Two electrons in a triple well, in one dimension

Two electrons (ħ = m = 1) move in the continuum on the whole line, in the potential v(x) = −4/cosh²((x + 2)/0.75) − 4/cosh²(x/0.75) − 4.5/cosh²((x − 2)/0.75). They have the softened Coulomb repulsion w(r) = 1/√(r² + 0.0625). E is the lowest singlet, and E′ the lowest triplet.

Bounds, including those on v, orbital energies and Onsager's cost, are rounded outwards (lower ones down, upper ones up). Gaps come from the printed numbers.

Cutting the line at ±6 with Neumann conditions can only lower E, and v ≥ −0.001 outside. With one or two electrons out there, their repulsion dropped and the rest bounded as below, the energy is at least −3.165 − 0.001 = −3.166 or −2 × 0.001 = −0.002. So a lower bound for |x| < 6 holds on the whole line, up to −3.166.

Inside the cuts, orbitals 1 to 4 have energies of at least −3.165, −2.859, −2.487, −1.009. Dropping w gives E ≥ −2 × 3.165 = −6.330.

Onsager: w is positive definite, so the two electrons with countercharges 0.3, 0.5 and 0.5 at −2, 0 and 2 have energy ≥ 0, self-terms included. In place of their repulsion, v gains 0.3w(|x + 2|) + 0.5w(|x|) + 0.5w(|x − 2|), at a cost of ½(2 + 0.3² + 0.5² + 0.5²)w(0) + 0.4w(2) + 0.15w(4) ≤ 5.416. The new levels inside the cuts give E ≥ −2 × 1.663 − 5.416 = −8.742, worse than dropping w.

A preliminary trial state gives E ≤ −5.64. Bazley's inequality w ≥ P[P(w + c)⁻¹P]⁻¹P − c holds for any projection P and shift c > 0. If P keeps the orbital products with energy under the cutoff −5.64 + c, all others stay at or above −5.64, and a finite matrix gives the bound. For the orbitals (1,1) alone, ⟨w⟩ ≈ 1.471 would become 1/0.3142 − 2 ≈ 1.183 at c = 2. The cutoff −3.64 keeps eight singlets and gives −5.647. The best trial state's main configurations in the first eight orbitals have these uncertified weights.
orbitals | energy | in that matrix's lowest state | in the best trial state
(1,1) | −2 × 3.165 = −6.330 | 0.3666 | 0.3597
(1,2) | −3.165 − 2.859 = −6.024 | 0.3433 | 0.3446
(2,2) | −2 × 2.859 = −5.718 | 0.1602 | 0.1627
(1,3) | −3.165 − 2.487 = −5.652 | 0.1271 | 0.1295
(2,3) | −2.859 − 2.487 = −5.346 | 0.0014 | 0.0014
(1,4) | −3.165 − 1.009 = −4.174 | 0.0010 | 0.0010
(3,3) | −2 × 2.487 = −4.974 | 0.0004 | 0.0005
all others | – | under 0.0005 | 0.0006

Rayleigh–Ritz with walls at ±6 gives upper bounds, and gaps are relative to w's effect, 0.685.
c | cutoff | Neumann states | lower | upper | gap | time
2 | −3.64 | 8 | −5.6465 | −5.6427 | 0.55% | 30 ms
5 | −0.64 | 34 | −5.64545 | −5.64481 | 0.093% | 30 ms
10 | 4.36 | 98 | −5.64525 | −5.64506 | 0.028% | 40 ms
30 | 24.36 | 338 | −5.645178 | −5.645158 | 0.0029% | 0.11 s
Neumann cuts at ±3 give −5.863 inside and −4.353 outside, and walls there give −5.460. Neumann cuts at ±4 give −5.648 inside and −3.253 outside, and walls there give −5.642. Altogether −5.645178 ≤ E ≤ −5.645158.

The same method encloses the other state.
state | bound without w (inside the cuts) | main orbitals and weight | lower | upper | minus E
lowest triplet | −6.024 | (1,2), 91% | −5.6297011 | −5.6296951 | [0.0154569, 0.0154829]

Other repulsions give:
w | E | E′ − E
0.1/√(r² + 0.0625) | [−6.19646, −6.19644] | [0.21746, 0.21749]
0.25/√(r² + 0.0625) | [−6.04370, −6.04365] | [0.12882, 0.12888]
0.5/√(r² + 0.0625) | [−5.87172, −5.87167] | [0.05788, 0.05794]
1.5/√(r² + 0.0625) | [−5.46787, −5.46785] | [0.00519, 0.00522]